Anderson's cluster bound for the quantum Blume–Capel model on the infinite chain

Each site is bonded to its two nearest neighbours. For spins 1, H = Σ J SᵢᶻSⱼᶻ + Σ D (Sᵢᶻ)² − Σ h Sᵢˣ. Enclose the ground-state energy per site, e₀, for
  J = −1; D = −1; h = 3

Bounds are rounded outwards (lower ones down, upper ones up). Percentages come from the rounded numbers as printed.

The lattice contains an open chain of three sites, with bonds 1–2, 2–3. Let K be the same model on this cluster, with J = −3; D = −4 on site 2 and −1 elsewhere; h = 12 on site 2 and 3 elsewhere. Its couplings total ΣJ = −6, ΣD = −6, Σh = 18, which is what H has for 6 sites, counting half of each bond at a site. The lattice's symmetries reach every site and every bond, so all copies of K add up to a multiple of H. Hence e₀ is at least K's lowest level divided by that number of sites.

To avoid roots, write each coefficient as ψ times √2 for every site with Sᶻ = 0. No off-diagonal element is positive, so by Perron–Frobenius some ground state is nonnegative and has every symmetry. Up to the site permutation (1 3), and flipping all spins, the amplitudes (with their weights) are ψ₁ on ↑↑↑ (2), ψ₂ on ↑↑0 (8), ψ₃ on ↑↑↓ (4), ψ₄ on ↑0↑ (4), ψ₅ on ↑00 (16), ψ₆ on ↑0↓ (4), ψ₇ on ↑↓↑ (2), ψ₈ on ↑↓0 (8), ψ₉ on 0↑0 (8), ψ₁₀ on 000 (8). The weight w counts the configurations that share an amplitude, times 2 for each site with Sᶻ = 0. K is symmetric for the squared norm Σ wψ², and ⟨K⟩ = Σ wψ(Kψ)/Σ wψ². On the amplitudes, K acts as
  (Kψ)₁ = −12ψ₁ − 6ψ₂ − 12ψ₄
  (Kψ)₂ = −(3/2)ψ₁ − 8ψ₂ − (3/2)ψ₃ − 12ψ₅ − 3ψ₉
  (Kψ)₃ = −3ψ₂ − 6ψ₃ − 12ψ₆ − 3ψ₈
  (Kψ)₄ = −6ψ₁ − 2ψ₄ − 6ψ₅ − 6ψ₇
  (Kψ)₅ = −6ψ₂ − (3/2)ψ₄ − ψ₅ − (3/2)ψ₆ − 6ψ₈ − 3ψ₁₀
  (Kψ)₆ = −12ψ₃ − 6ψ₅ − 2ψ₆
  (Kψ)₇ = −12ψ₄ − 6ψ₈
  (Kψ)₈ = −(3/2)ψ₃ − 12ψ₅ − (3/2)ψ₇ − 2ψ₈ − 3ψ₉
  (Kψ)₉ = −3ψ₂ − 3ψ₈ − 4ψ₉ − 12ψ₁₀
  (Kψ)₁₀ = −6ψ₅ − 12ψ₉
For any positive ψ, the lowest level is a weighted average of the entry-by-entry ratios Kψ/ψ, as the overlap of ψ with that nonnegative ground state shows. So the least ratio is a lower bound (Barta). ψ = (84, 48, 42, 45, 32, 36, 33, 30, 31, 26) gives Kψ = (−1836, −1050, −918, −984, −1399/2, −768, −720, −1299/2, −670, −564), so e₀ ≥ (−175/8)/6 = −175/48 ≥ −3.6459.

For an upper bound, give every site the unnormalized amplitudes (4, 3√2, 3) on ↑, 0, ↓, with ⟨Sᶻ⟩ = 7/43, ⟨(Sᶻ)²⟩ = 25/43 and ⟨Sˣ⟩ = 42/43. With 1 bond per site, e₀ ≤ −(7/43)·(7/43) − 25/43 − 3·(42/43) = −6542/1849 ≤ −3.5381.

Hence −3.6459 ≤ e₀ ≤ −3.5381, a gap of 3.8% of the trial energy's depth below the spectrum's mean (at −2/3).